A copper complex with 11 nuclei, in a field

An electron spin 1/2 has H = 300 Sᶻ + Σ A S·I (model values, MHz) with 1 × ⁶³Cu (I = 3/2, A = 60), 1 × ³⁵Cl (I = 3/2, A = 5), 8 × ³¹P (I = 1/2, A = 4) and 1 × ³⁵Cl (I = 3/2, A = −15). Bound the lowest energy E at M = Sᶻ + Σ Iᶻ = −5, 0 and 3.

Bounds are rounded outwards (lower ones down, upper ones up), and the pieces' minima and the coefficients in Hψ/ψ are rounded down. Gains and percentages come from the printed bounds.

A star of bonds has no sign problem, so by Perron–Frobenius each group's total spin K is maximal in the lowest state, K = (3/2, 3/2, 4, 3/2). Give each a piece A S·K + βSᶻ − μm, with m = Sᶻ + Kᶻ. These sum to H − μM if Σβ = 300 + 3μ, and then E ≥ μM + the sum of their minima. Their lower Breit–Rabi levels are −A/4 − μm − ½√(A²(K+½)² + 2Aβm + β²), or AK/2 ± β/2 − μm in the stretched states m = ±(K+½). With μ = 0, β = (259, 21, 20, 0) gives E ≥ −182.751 − 14.953 − 18.917 − 11.250 = −227.871 at every M.

Barta's bound is E ≥ min Hψ/ψ for any ψ > 0, with the off-diagonal elements made negative. View a group as 2K qubits with n up, and take ψ = Π zⁿ. To the diagonal energy, flip-flops add −Σ|A|z(2K − n)/2 with the electron up, and −Σ|A|n/(2z) with it down.

M = −5. The basis state Sᶻ = −1/2, Kᶻ = (3/2, −1/2, −4, −3/2) gives E ≤ −(300 + 60×3/2 − 5×1/2 − 4×4 + 15×3/2)/2 = −197. With μ = −3.5 the minima are:
  A = 60, β = 243.6, at m = 1: −15 + 3.5 − ½√(120² + 29232 + 243.6²) ≥ −171.948
  A = 5, β = 22.7, at m = −1: −1.25 − 3.5 − ½√(10² − 227 + 22.7²) ≥ −14.603
  A = 4, β = 33.8, at m = −7/2: −1 − 12.25 − ½√(18² − 946.4 + 33.8²) ≥ −24.653
  A = −15, β = −10.6, at m = −2 (stretched): −11.25 + 5.3 − 7 ≥ −12.950
So E ≥ −171.948 − 14.603 − 24.653 − 12.950 + 17.5 = −206.654. With z = (3.19, 1.27, 0.812, 1), Hψ/ψ is at least:
  electron up, Σn = 3: −227.617 + 125.7n₁ + 5.675n₂ + 3.624n₃, least at (0, 0, 0, 3): −227.617
  electron down, Σn = 4: −104.5 − 39.405n₁ − 4.469n₂ − 4.464n₃, least at (3, 1, 0, 0): −227.184
So E ≥ −227.617 by Barta. Diagonalizing 52 states certifies [−204.4802, −204.4801], with ⟨Kᶻ⟩ ≈ (1.47, −0.53, −3.96, −1.50).

M = 0. The basis state Sᶻ = −1/2, Kᶻ = (3/2, 3/2, −1, −3/2) gives E ≤ −(300 + 60×3/2 + 5×3/2 − 4×1 + 15×3/2)/2 = −208. With μ = −2 the minima are:
  A = 60, β = 229.6, at m = 1: −15 + 2 − ½√(120² + 27552 + 229.6²) ≥ −166.841
  A = 5, β = 19.2, at m = 1: −1.25 + 2 − ½√(10² + 192 + 19.2²) ≥ −12.102
  A = 4, β = 51.9, at m = −1/2: −1 − 1 − ½√(18² − 207.6 + 51.9²) ≥ −28.505
  A = −15, β = −6.7, at m = −2 (stretched): −11.25 + 3.35 − 4 ≥ −11.900
So E ≥ −166.841 − 12.102 − 28.505 − 11.900 = −219.348. With z = (3.2, 3.2, 3.2, 1), Hψ/ψ is at least:
  electron up, Σn = 8: −281.2 + 126n₁ + 10.5n₂ + 8.4n₃, least at (0, 0, 5, 3): −239.2
  electron down, Σn = 9: −104.5 − 39.375n₁ − 3.282n₂ − 2.625n₃, least at (3, 3, 3, 0): −240.346
So E ≥ −240.346 by Barta. Diagonalizing 126 states certifies [−215.2749, −215.2748], with ⟨Kᶻ⟩ ≈ (1.48, 1.42, −0.92, −1.50).

M = 3. The basis state Sᶻ = −1/2, Kᶻ = (3/2, 3/2, 2, −3/2) gives E ≤ −(300 + 60×3/2 + 5×3/2 + 4×2 + 15×3/2)/2 = −214. With μ = −1.7 the minima are:
  A = 60, β = 238, at m = 1: −15 + 1.7 − ½√(120² + 28560 + 238²) ≥ −171.101
  A = 5, β = 20, at m = 1: −1.25 + 1.7 − ½√(10² + 200 + 20²) ≥ −12.779
  A = 4, β = 42.9, at m = 3/2: −1 + 2.55 − ½√(18² + 514.8 + 42.9²) ≥ −24.331
  A = −15, β = −6, at m = −1: 3.75 − 1.7 − ½√(30² − 180 + 6²) ≥ −11.698
So E ≥ −171.101 − 12.779 − 24.331 − 11.698 − 5.1 = −225.009. With z = (3.38, 5, 6.5, 1), Hψ/ψ is at least:
  electron up, Σn = 11: −363.7 + 131.4n₁ + 15n₂ + 15n₃, least at (0, 3, 5, 3): −243.7
  electron down, Σn = 12: −104.5 − 38.876n₁ − 3n₂ − 2.308n₃, least at (3, 3, 6, 0): −243.976
So E ≥ −243.976 by Barta. Diagonalizing 98 states certifies [−221.0282, −221.0281], with ⟨Kᶻ⟩ ≈ (1.48, 1.46, 2.04, −1.50).

Each bound's distance from the upper end of E's enclosure, relative to that end's gain below the basis state. The last two bounds optimize a log ψ that is quadratic in the n's:
M | gain | pieces | Barta | quadratic, lower | quadratic, upper
−5 | 7.4801 | 29% | 309% | −205.27 (11%) | −204.4794 (<0.01%)
0 | 7.2748 | 56% | 345% | −216.50 (17%) | −215.2714 (0.047%)
3 | 7.0281 | 57% | 327% | −222.02 (14%) | −221.0267 (0.020%)